Casimir bounds for a Heisenberg magnet on a graph of seven sites and 13 bonds

Site i has spin sᵢ and spin vector Sᵢ (ħ = 1). Enclose the lowest eigenvalue E₀ of
  (a) H = S₁·S₂ + S₁·S₃ + S₁·S₄ + S₂·S₃ + S₂·S₅ + S₂·S₆ + S₃·S₄ + S₃·S₆ + S₃·S₇ + S₄·S₅ + S₄·S₆ + S₄·S₇ + S₆·S₇, with all spins 1/2
  (b) H = S₁·S₂ + S₁·S₃ + S₁·S₄ + S₂·S₃ + S₂·S₅ + S₂·S₆ + S₃·S₄ + S₃·S₆ + S₃·S₇ + S₄·S₅ + S₄·S₆ + S₄·S₇ + S₆·S₇, with all spins 3/2

(a) Giving each term its own lowest eigenvalue, E₀ ≥ −39/4. Larger blocks can do better, and the addition of angular momenta solves some of them.

If the spins of two groups of sites add up to p ≥ q, the scalar product of their spin vectors is at least −q(p + 1). Allowing stars (a site with some of its neighbours), write H as the sum of the left sides in
  (1/2)S₁·(S₂ + S₃ + S₄) ≥ −(1/2)·(1/2)·(5/2) = −5/8
  (1/2)S₂·(S₁ + S₃ + S₅ + S₆) ≥ −(1/2)·(1/2)·3 = −3/4
  (1/2)S₃·(S₁ + S₂ + S₄ + S₆ + S₇) ≥ −(1/2)·(1/2)·(7/2) = −7/8
  (1/2)S₄·(S₁ + S₃ + S₅ + S₆ + S₇) ≥ −7/8
  (1/2)S₅·(S₂ + S₄) ≥ −(1/2)·(1/2)·2 = −1/2
  (1/2)S₆·(S₂ + S₃ + S₄ + S₇) ≥ −3/4
  (1/2)S₇·(S₃ + S₄ + S₆) ≥ −5/8
The shared terms add up: 1/2 + 1/2 = 1 for S₁·S₂, S₁·S₃, S₁·S₄, S₂·S₃, S₂·S₅, S₂·S₆, S₃·S₄, S₃·S₆, S₃·S₇, S₄·S₅, S₄·S₆, S₄·S₇, S₆·S₇. So E₀ ≥ −5.

Over all pairs of a group with total spin S, Σ Sᵢ·Sⱼ = [S(S+1) − Σ sᵢ(sᵢ+1)]/2. Allowing fully connected groups, write H as the sum of the left sides in
  (1/2)S₂·(S₁ + S₅ + S₆) ≥ −5/8
  (1/2)S₄·(S₁ + S₅ + S₆) ≥ −5/8
  (1/2)S₅·(S₂ + S₄) ≥ −1/2
  (1/2)[S₁·S₂ + S₁·S₃ + S₂·S₃] ≥ (1/2)(3/4 − 3·(3/4))/2 = −3/8
  (1/2)[S₁·S₃ + S₁·S₄ + S₃·S₄] ≥ −3/8
  (1/2)[S₂·S₃ + S₂·S₆ + S₃·S₆] ≥ −3/8
  (1/2)[S₃·S₄ + S₃·S₇ + S₄·S₇] ≥ −3/8
  (1/2)[S₃·S₆ + S₃·S₇ + S₆·S₇] ≥ −3/8
  (1/2)[S₄·S₆ + S₄·S₇ + S₆·S₇] ≥ −3/8
Here 1/2 + 1/2 = 1 for S₁·S₂, S₂·S₅, S₂·S₆, S₁·S₄, S₄·S₅, S₄·S₆, S₁·S₃, S₂·S₃, S₃·S₄, S₃·S₆, S₃·S₇, S₄·S₇, S₆·S₇. So E₀ ≥ −4. Allowing bipartite blocks (two groups with every bond between them) gains nothing.

For an upper bound, take the state with
  S₂ + S₄ (spin 1) and S₁ + S₅ + S₆ (spin 3/2) coupled to spin 1/2 up, with scalar product −5/2 and ⟨S₁ᶻ⟩ = ⟨S₅ᶻ⟩ = ⟨S₆ᶻ⟩ = 5/18, ⟨S₂ᶻ⟩ = ⟨S₄ᶻ⟩ = −1/6
  the singlet S₃·S₇ = −3/4
In a group of sites at its largest spin p, Sᵢ acts as sᵢ/p times the group's spin, and an inner bond gives sᵢsⱼ. The moments follow from a rule: if spins p and q are coupled to total spin S with Sᶻ = S, the first has the mean z component [S(S+1) + p(p+1) − q(q+1)]/(2S + 2). A bond between separate factors of the state gives ⟨Sᵢᶻ⟩⟨Sⱼᶻ⟩. This gives ⟨H⟩ = −5/12 − 5/12 − 5/12 − 5/12 − 3/4 − 5/12 − 5/12 = −13/4 = −3.25.

Hence −4 ≤ E₀ ≤ −3.25, a gap of 23% of the trial energy's depth below the spectrum's mean (at 0). Numerically (uncertified) E₀ ≈ −3.3554, so the lower bound has 86% of the slack.

(b) Term by term, E₀ ≥ −195/4.

Allowing stars, write H as the sum of the left sides in
  (1/2)S₁·(S₂ + S₃ + S₄) ≥ −(1/2)·(3/2)·(11/2) = −33/8
  (1/2)S₂·(S₁ + S₃ + S₅ + S₆) ≥ −(1/2)·(3/2)·7 = −21/4
  (1/2)S₃·(S₁ + S₂ + S₄ + S₆ + S₇) ≥ −(1/2)·(3/2)·(17/2) = −51/8
  (1/2)S₄·(S₁ + S₃ + S₅ + S₆ + S₇) ≥ −51/8
  (1/2)S₅·(S₂ + S₄) ≥ −(1/2)·(3/2)·4 = −3
  (1/2)S₆·(S₂ + S₃ + S₄ + S₇) ≥ −21/4
  (1/2)S₇·(S₃ + S₄ + S₆) ≥ −33/8
Here 1/2 + 1/2 = 1 for S₁·S₂, S₁·S₃, S₁·S₄, S₂·S₃, S₂·S₅, S₂·S₆, S₃·S₄, S₃·S₆, S₃·S₇, S₄·S₅, S₄·S₆, S₄·S₇, S₆·S₇. So E₀ ≥ −69/2 = −34.5.

Allowing fully connected groups, write H as the sum of the left sides in
  S₂·(S₅ + S₆) ≥ −(3/2)·4 = −6
  S₄·(S₁ + S₅) ≥ −6
  S₁·S₂ + S₁·S₃ + S₂·S₃ ≥ (3/4 − 3·(15/4))/2 = −21/4
  S₃·S₄ + S₃·S₆ + S₃·S₇ + S₄·S₆ + S₄·S₇ + S₆·S₇ ≥ (0 − 4·(15/4))/2 = −15/2
So E₀ ≥ −99/4 = −24.75. Allowing bipartite blocks gains nothing.

For an upper bound, take the state with
  S₁ + S₅ + S₆ (spin 9/2) and S₂ + S₄ (spin 3) coupled to spin 3/2 up, with scalar product −33/2 and ⟨S₁ᶻ⟩ = ⟨S₅ᶻ⟩ = ⟨S₆ᶻ⟩ = 11/10, ⟨S₂ᶻ⟩ = ⟨S₄ᶻ⟩ = −9/10
  the singlet S₃·S₇ = −15/4
This gives ⟨H⟩ = −11/4 − 11/4 − 11/4 − 11/4 − 15/4 − 11/4 − 11/4 = −81/4 = −20.25.

Hence −24.75 ≤ E₀ ≤ −20.25, a gap of 22% of the trial energy's depth below the spectrum's mean (at 0). Numerically E₀ ≈ −21.0276, so the lower bound has 83% of the slack.